Glauber dynamics of the Ising ferromagnet on the dice lattice

Every site of the dice lattice (each hub site has 6 neighbours; each rim site has 3 neighbours) has a spin + or −. A configuration's weight has a factor 3/2 per bond with equal spins. At rate 1 each site is redrawn given the rest. Bound the generator's least nonzero decay rate Δ, for all large periodic systems whose sides are multiples of 6 cells.

All bounds and ranges are rounded outwards (lower limits down, upper ones up). The percentage width comes from the printed bounds.

Dobrushin's bound. A one-site difference between two coupled copies heals at rate 1. It spreads to a neighbour no faster than its influence, the total variation by which it changes that neighbour's law. So Δ ≥ 1 − Σ influence. Throughout, outside neighbours are treated as independent, even if shared or adjacent, which only adds cases. A site's law, as one neighbour (the partner) changes, with one row for each value of its odds:
other neighbours | odds +:− without the partner | P(+) if the partner is +, − | influence (decimals rounded up)
hub site:
+++++ | 243:32 | 729/793, 81/97 | 0.0843
++++− | 27:8 | 81/97, 9/13 | 180/1261
+++−− | 3:2 | 9/13, 1/2 | 5/26
++−−− | 2:3 | 1/2, 4/13 | 5/26
+−−−− | 8:27 | 4/13, 16/97 | 180/1261
−−−−− | 32:243 | 16/97, 64/793 | 0.0843
rim site:
++ | 9:4 | 27/35, 3/5 | 6/35
+− | 1:1 | 3/5, 2/5 | 1/5
−− | 4:9 | 2/5, 8/35 | 6/35
Here weighting hub and rim sites 10:7 multiplies each term by the neighbour's weight over the site's, and 1 − max((21/5)·1/5, (30/7)·5/26) gives Δ ≥ 4/25.

Pairs. Minus the generator is a sum H of projectors hₓ = 1 − (conditional average over site x), which commute unless adjacent, so H² ≥ H + Σ{h,h′} over bonds. Also {h,h′} ≥ −c(th + h′/t) for any t > 0, with c the two sites' maximal correlation given the rest. The largest distinct values:
their odds without each other | joint weights | c²
243:32, 9:4 | [[2187,648], [192,128]] | 155520²/(2835·320·2379·776) = 0.0144
243:32, 1:1 | [[729,486], [64,96]] | 38880²/(1215·160·793·582) = 0.0168
27:8, 9:4 | [[243,72], [48,32]] | 4320²/(315·80·291·104) = 0.0245
27:8, 1:1 | [[81,54], [16,24]] | 1080²/(135·40·97·78) = 36/1261
3:2, 9:4 | [[27,8], [12,8]] | 120²/(35·20·39·16) = 3/91
3:2, 1:1 | [[9,6], [4,6]] | 30²/(15·10·13·12) = 1/26
So c ≤ 0.1962. Then weighting hub and rim sites 17:12 multiplies each term by the neighbour's weight over the site's, and 1 − max((72/17)·0.1962, (17/4)·0.1962) gives Δ ≥ 0.166.

The coefficient of h may depend on the other sites, which h leaves alone. An exact check shows {h,h′} + ah + a′h′ ≥ 0 with these a, listed by the site's odds without its partner, for partner +, −:
hub site: 243:32 → 0.131, 0.04; 27:8 → 0.149, 0.088; 3:2 → 0.152, 0.131; 2:3 → 0.131, 0.152; 8:27 → 0.088, 0.149; 32:243 → 0.04, 0.131
rim site: 9:4 → 0.261, 0.232; 1:1 → 0.275, 0.275; 4:9 → 0.232, 0.261
Over its bonds, a site's a add up, for example, to 2·0.088 + 4·0.152 = 0.784 amid ++++−− (hub); 3·0.131 + 3·0.131 = 0.786 amid +++−−− (hub); 4·0.152 + 2·0.088 = 0.784 amid ++−−−− (hub); 3·0.261 = 0.783 amid +++ (rim); 0.232 + 2·0.275 = 0.782 amid ++− (rim); 2·0.275 + 0.232 = 0.782 amid +−− (rim); 3·0.261 = 0.783 amid −−− (rim). The largest possible sum is 0.786, so Δ ≥ 0.214.

Clusters. A semidefinite program shares the products in H² among the bonds and the connected sets of k sites, so that each set's Σb{h,h′} + Σah is ≥ 0 for every boundary. Then Δ ≥ 1 − Σa, summed over the sets that contain a site.
k | shapes | boundary cases | Δ ≥ (each a constant) | Δ ≥ (each a depends on the neighbours) | unknowns in the latter | seconds
2 | 1 | 18 | 0.167 | 0.219 | 18 | 0.02
3 | 2 | 90 | 0.193 | 0.232 | 61 | 0.2
4 | 4 | 339 | 0.198 | 0.238 | 136 | 3
Without the positive products of non-neighbours, k = 4 gives 0.234.

Upper bound. Δ ≤ ⟨H²⟩/⟨H⟩ for any test function. Take Σεₓuₓ, with u = 1, −1 on +, − and ε of one sign, of size 3:2 on hub and rim sites. With dₓ = hₓuₓ, the ratio is 1 + 2Σ_bonds Re(ε*ε′)⟨dd′⟩/Σ_sites |ε|²⟨d²⟩. Each average lies between its extremes over all boundary conditions of a surrounding patch:
patch | ⟨d²⟩ hub | ⟨d²⟩ rim | ⟨dd′⟩ | Δ ≤
9 sites (0.03 s) | 0.701 to 0.815 | 0.823 to 0.907 | −0.156 to −0.125 | 0.384
14 sites (0.05 s) | 0.736 to 0.797 | 0.852 to 0.894 | −0.151 to −0.132 | 0.337
20 sites (0.7 s) | 0.757 to 0.789 | 0.867 to 0.884 | −0.147 to −0.138 | 0.299
Per cell, the last is 1 + (−72·0.138)/(9·0.789 + 8·0.884). So 0.238 ≤ Δ ≤ 0.299, a width of 20% of the upper bound.